Two-sided bounds on the three lowest M = 0⁻ levels of charges −1, −1, +6 with masses 3, 1, ∞ in a plane

Particles 1, 2 and 3 have charges −1, −1, +6 and masses 3, 1, ∞, and move in a continuous plane, with 1/r potentials. With ħ = 1,
H = p₁²/6 + p₂²/2 − 6/r₁ − 6/r₂ + 1/r₁₂,
where r₁ and r₂ are measured from particle 3.
The M = 0⁻ sector has angular momentum 0 and odd parity under reflection. It has no s orbitals, so its continuum starts at E∞ = −24, the 2p energy of the pair (1, 3). Enclose its lowest levels E₁ ≤ E₂ ≤ E₃, relative to the binding energies Bₖ = E∞ − Eₖ.

Bounds and the final ranges are rounded outwards (lower ends down, upper ends up). Gaps, shortfalls and percentages in the text come from the printed numbers, unless stated otherwise.

Dropping the repulsion. Removing the positive term 1/r₁₂ lowers every level and leaves the hydrogenic energies −54/(n₁ − ½)² − 18/(n₂ − ½)², of which those with both particles above 2p lie in the continuum. So E₁ ≥ −32.000 (2p2p), E₂ ≥ −26.880 (2p3p), E₃ ≥ −25.470 (2p4p) and E₄ ≥ −24.889 (2p5p). Particle 1's orbital is named first, and the two are coupled to M = 0⁻. The radial functions begin 2p ∝ r₁ exp(−12r₁), 2p ∝ r₂ exp(−4r₂), 3p ∝ r₂(1 − 1.6r₂) exp(−2.4r₂), 4p ∝ r₂(1 − (16/7)r₂ + 0.980r₂²) exp(−(12/7)r₂) and 5p ∝ r₂(1 − (8/3)r₂ + (16/9)r₂² − 0.316r₂³) exp(−(4/3)r₂).

Bazley's projection. Part of the repulsion can be put back: summed over the lowest j of these states, Cauchy–Schwarz gives 1/r₁₂ ≥ Σ |m⟩(D⁻¹)ₘₙ⟨n| with Dₘₙ = ⟨m|r₁₂|n⟩. For 2p2p, 2p3p, 2p4p and 2p5p,
D ≈ [0.532, −0.177, −0.0753, −0.0456; −0.177, 1.51, −0.453, −0.188; −0.0753, −0.453, 3.01, −0.834; −0.0456, −0.188, −0.834, 5.00],
D⁻¹ ≈ [1.99, 0.270, 0.103, 0.0454; 0.270, 0.740, 0.133, 0.0524; 0.103, 0.133, 0.374, 0.0683; 0.0454, 0.0524, 0.0683, 0.214],
whose diagonal keeps 82%, 81%, 79% and 74% of their mean repulsions 2.42, 0.909, 0.472 and 0.288. Adding such a matrix, unrounded, to the j energies and diagonalizing gives the bounds below, for some of the j tried. States left out keep their energies, and are named in brackets where they set a bound.
j | up to | E₁ ≥ | E₂ ≥ | E₃ ≥ | E₄ ≥
1 | 2p2p | −30.122 | −26.880 (2p3p) | −25.470 (2p4p) | −24.889 (2p5p)
2 | 2p3p | −30.060 | −26.179 | −25.470 (2p4p) | −24.889 (2p5p)
3 | 2p4p | −30.042 | −26.151 | −25.102 | −24.889 (2p5p)
4 | 2p5p | −30.035 | −26.143 | −25.089 | −24.660
5 | 2p6p | −30.031 | −26.139 | −25.085 | −24.655
9 | 2p10p | −30.025 | −26.134 | −25.080 | −24.650

Temple and Lehmann. Take the bound on E₄ as ρ = −24.65. No level lies between E₃ and ρ, so (H − E₃)(H + 24.65) ≥ 0. Any ψ with ⟨H⟩ < −24.65 and variance σ² then gives E₃ ≥ ⟨H⟩ − σ²/(−24.65 − ⟨H⟩). Temple's bound uses the third Rayleigh–Ritz function, and Lehmann's the function that maximizes the right-hand side, among
ψ = AP(Ω) exp(−12r₁ − 1.9r₂) + AP(Ω − 1) exp(−14r₁ − 14r₂),
where A = x₁y₂ − y₁x₂, and each P(n) is any polynomial of degree n in r₁, r₂, r₁₂ (absent for n < 0). For φ = A exp(−12r₁ − 1.9r₂), with θᵢ the angle at particle i,
Hφ/φ ≈ −25.805 − 3.15/r₂ + 1/r₁₂,
[H, r₁₂]φ/φ ≈ −2/r₁₂ + 4 cos θ₁ + 1.9 cos θ₂,
so a factor 1 + 0.5r₁₂ cancels φ's pole at r₁₂ = 0. The table gives the Ritz upper bound, that function's variance, the two lower bounds, and the gap from Lehmann to Ritz.
Ω | terms | Ritz | σ² | Temple | Lehmann | gap/B₃ | seconds
1 | 5 | −6.3 | 208 | – | – | – | 0.2
2 | 14 | −24.786 | 5.85 | −68 | −26.1 | 1.3 | 0.3
3 | 30 | −25.011 | 0.696 | −27.0 | −25.094 | 0.080 | 0.4
4 | 55 | −25.0315 | 0.0846 | −25.26 | −25.0366 | 0.0049 | 0.5
5 | 91 | −25.03308 | 0.00621 | −25.050 | −25.03352 | 4.3e-4 | 1
6 | 140 | −25.033181 | 3.96e-4 | −25.0343 | −25.033216 | 3.4e-5 | 2
7 | 204 | −25.0331854 | 1.71e-5 | −25.033231 | −25.0331887 | 3.2e-6 | 3
8 | 285 | −25.03318563 | 1.09e-6 | −25.0331885 | −25.03318607 | 4.3e-7 | 6
Up to Ω = 1 the Ritz value exceeds −24.65, so no lower bound is given. Interval arithmetic certifies −25.03318607 ≤ E₃ ≤ −25.03318563, and the upper bound gives the scale B₃ ≈ 1.033.

A certificate of 10 terms:
ψ = (1 − 1.4r₂ + 0.15r₁₂ − 0.49r₂² − 0.22r₂r₁₂ + 0.52r₂³ + 0.033r₂r₁₂²) A exp(−12r₁ − 1.9r₂) + (0.16 + 7.8r₂r₁₂ + 2r₁r₁₂) A exp(−14r₁ − 14r₂)
has ⟨H⟩ ≈ −24.9969 and σ² ≈ 0.0447. Subtracting 0.0447/0.3469 gives E₃ ≥ −25.126, which is 0.090 B₃ short of the upper bound. Refitting without each term in turn, with unrounded coefficients, multiplies the shortfall by 6.9, 3.4, 1.4, 1.5, 1.3, 12, 1.2, 1.8, 1.5, 1.4. With so few terms the bound is still weaker than Bazley's −25.080.

Uncertified moments of three trial functions for E₃, where a cusp is the mean logarithmic slope of ψ/A at contact:
function | Ritz, Ω = 2 | Lehmann, Ω = 2 (mostly level 2) | Ritz, Ω = 8
⟨r₁⟩ | 0.1670 | 0.1668 | 0.1668
⟨r₂⟩ | 2.402 | 1.822 | 3.555
⟨r₁₂⟩ | 2.412 | 1.832 | 3.561
⟨1/r₁₂⟩ | 0.7421 | 0.7393 | 0.4005
cusp in r₁ (Kato's value: −12) | −11.97 | −12.00 | −12.00
cusp in r₂ (Kato's value: −4) | −11.05 | −4.111 | −4.019
cusp in r₁₂ (Kato's value: 0.5) | 0.180 | 0.296 | 0.498

Level 2. The lower bound on E₃, rounded down, now serves as ρ = −25.04, with
ψ = AP(Ω) exp(−12r₁ − 2.6r₂) + AP(Ω − 1) exp(−14r₁ − 14r₂). Its first term has Hφ/φ ≈ −27.38 − 2.1/r₂ + 1/r₁₂.
Ω | terms | Ritz | σ² | Temple | Lehmann | gap/B₂ | seconds
1 | 5 | −25.77 | 4.82 | −32.4 | −28.0 | 1.1 | 0.2
2 | 14 | −26.020 | 0.625 | −26.66 | −26.087 | 0.033 | 0.3
3 | 30 | −26.0350 | 0.0498 | −26.086 | −26.0392 | 0.0021 | 0.4
4 | 55 | −26.03562 | 0.00262 | −26.0383 | −26.03605 | 2.1e-4 | 0.5
5 | 91 | −26.035644 | 1.79e-4 | −26.03583 | −26.035689 | 2.2e-5 | 0.8
6 | 140 | −26.03564538 | 1.46e-5 | −26.035661 | −26.0356506 | 2.6e-6 | 2
7 | 204 | −26.03564541 | 1.66e-6 | −26.0356471 | −26.03564626 | 4.2e-7 | 3
8 | 285 | −26.0356454128 | 3.86e-7 | −26.03564581 | −26.03564567 | 1.3e-7 | 6
At Ω = 2, by the unrounded values, Lehmann gives up about 0.011 in ⟨H⟩ to cut σ² from 0.625 to 0.0747. So −26.03564567 ≤ E₂ ≤ −26.0356454128, and the upper bound gives the scale B₂ ≈ 2.036.

A certificate of 9 terms:
ψ = (1 − 1.25r₂ + 0.276r₁₂ − 0.141r₁r₂ + 0.147r₁r₁₂ − 0.246r₁₂² − 0.495r₂³ + 0.0847r₂r₁₂²) A exp(−12r₁ − 2.6r₂) + (0.233r₁₂) A exp(−14r₁ − 14r₂)
has ⟨H⟩ ≈ −26.0339 and σ² ≈ 0.0191. Subtracting 0.0191/0.9939 gives E₂ ≥ −26.054, which is 0.0090 B₂ short of the upper bound. Refitted without each term in turn, the shortfall grows by factors of 52, 21, 3.7, 1.1, 1.1, 2.6, 48, 1.6, 1.4.

What mattered for E₂. With the space at Ω = 5 restricted in one way at a time, the unrounded bounds lie this far from the unrounded Ritz value at Ω = 8, in units of B₂:
restriction | terms | Ritz above | Lehmann below
full space | 91 | 3.2e-7 | 2.1e-5
without exp(−14r₁ − 14r₂) | 56 | 5.6e-6 | 5.9e-4
no r₁₂ in P | 36 | 6.6e-4 | 0.027
even powers of r₁₂ in P | 56 | 4.3e-5 | 0.012
P linear in r₁₂ | 61 | 7.1e-6 | 0.0014
P quadratic in r₁₂ | 77 | 4.8e-7 | 7.5e-5
exact cusps for each exponential | 59 | 2.9e-6 | 2.0e-4

Level 1. The lower bound on E₂, rounded down, now serves as ρ = −26.04, with
ψ = AP(Ω) exp(−12r₁ − 4.7r₂) + AP(Ω − 1) exp(−20r₁ − 20r₂). Its first term has Hφ/φ ≈ −35.045 + 1.05/r₂ + 1/r₁₂.
Ω | terms | Ritz | σ² | Temple | Lehmann | gap/B₁ | seconds
0 | 1 | −28.98 | 13.8 | −33.7 | −33.7 | 0.82 | 0.06
1 | 5 | −29.6798 | 2.66 | −30.42 | −29.83 | 0.026 | 0.1
2 | 14 | −29.7283 | 0.227 | −29.790 | −29.7344 | 0.0011 | 0.2
3 | 30 | −29.73037 | 0.0160 | −29.7348 | −29.73099 | 1.1e-4 | 0.3
4 | 55 | −29.730470 | 9.19e-4 | −29.73072 | −29.730548 | 1.4e-5 | 0.5
6 | 140 | −29.73047345 | 1.09e-5 | −29.7304765 | −29.7304747 | 2.2e-7 | 2
At Ω = 2, by the unrounded values, Lehmann gives up about 0.0048 in ⟨H⟩ to cut σ² from 0.227 to 0.0399. So −29.7304747 ≤ E₁ ≤ −29.73047345, and the upper bound gives the scale B₁ ≈ 5.730.

A certificate of 8 terms:
ψ = (1 + 0.7r₂ + 0.46r₁₂ + 1.1r₂² − 0.26r₁₂² + 0.47r₂³ − 1.1r₁r₂² + 1.1r₁r₂r₁₂) A exp(−12r₁ − 4.7r₂)
has ⟨H⟩ ≈ −29.72931 and σ² ≈ 0.0231. Subtracting 0.0231/3.68931 gives E₁ ≥ −29.7356, which is 8.9e-4 B₁ short of the upper bound. Refitted without each term in turn, the shortfall grows by factors of 400, 25, 24, 4.4, 3.3, 1.5, 1.9, 1.9.

Where the slack in E₁ is. By quadrature, each range of the larger distance holds these shares of the Ritz function's probability and variance:
max(r₁, r₂) | probability at Ω = 4 | σ² at Ω = 2 | σ² at Ω = 4
below 0.06 | < 0.1% | 35.6% | 27.7%
0.06 to 0.2 | 3.6% | 44.7% | 33.6%
0.2 to 0.6 | 55.6% | 13.5% | 31.5%
0.6 to 2 | 40.7% | 6.0% | 6.3%
above 2 | 0.1% | 0.2% | 0.9%

Bazley's slack. At j = 9, with an eigenvector of about 0.997 2p2p − 0.071 2p3p − 0.021 2p4p − 0.010 2p5p + …, the bound E₁ ≥ −30.025 falls short of the best upper bound by 0.051 B₁. By the unrounded bounds, adding the single state 3p3p recovers 0.036% of the shortfall, 3d3d 1.2% and 3p4p 0.0052%. These gains needn't add, and these states together recover 1.3%.

What follows. Far out, particle 2 feels −5/r, so B = 12.5/ν² defines an effective quantum number ν. The last 3 columns show how far each lower bound falls short of the best upper one, divided by that level's scale.
k | Bₖ | ν | no repulsion | Bazley | Lehmann
1 | 5.73047345 to 5.73047470 | 1.476 to 1.477 | 0.40 | 0.051 | 2.2e-7
2 | 2.0356454128 to 2.0356456700 | 2.478 to 2.479 | 0.41 | 0.048 | 1.3e-7
3 | 1.03318563 to 1.03318607 | 3.478 to 3.479 | 0.42 | 0.045 | 4.3e-7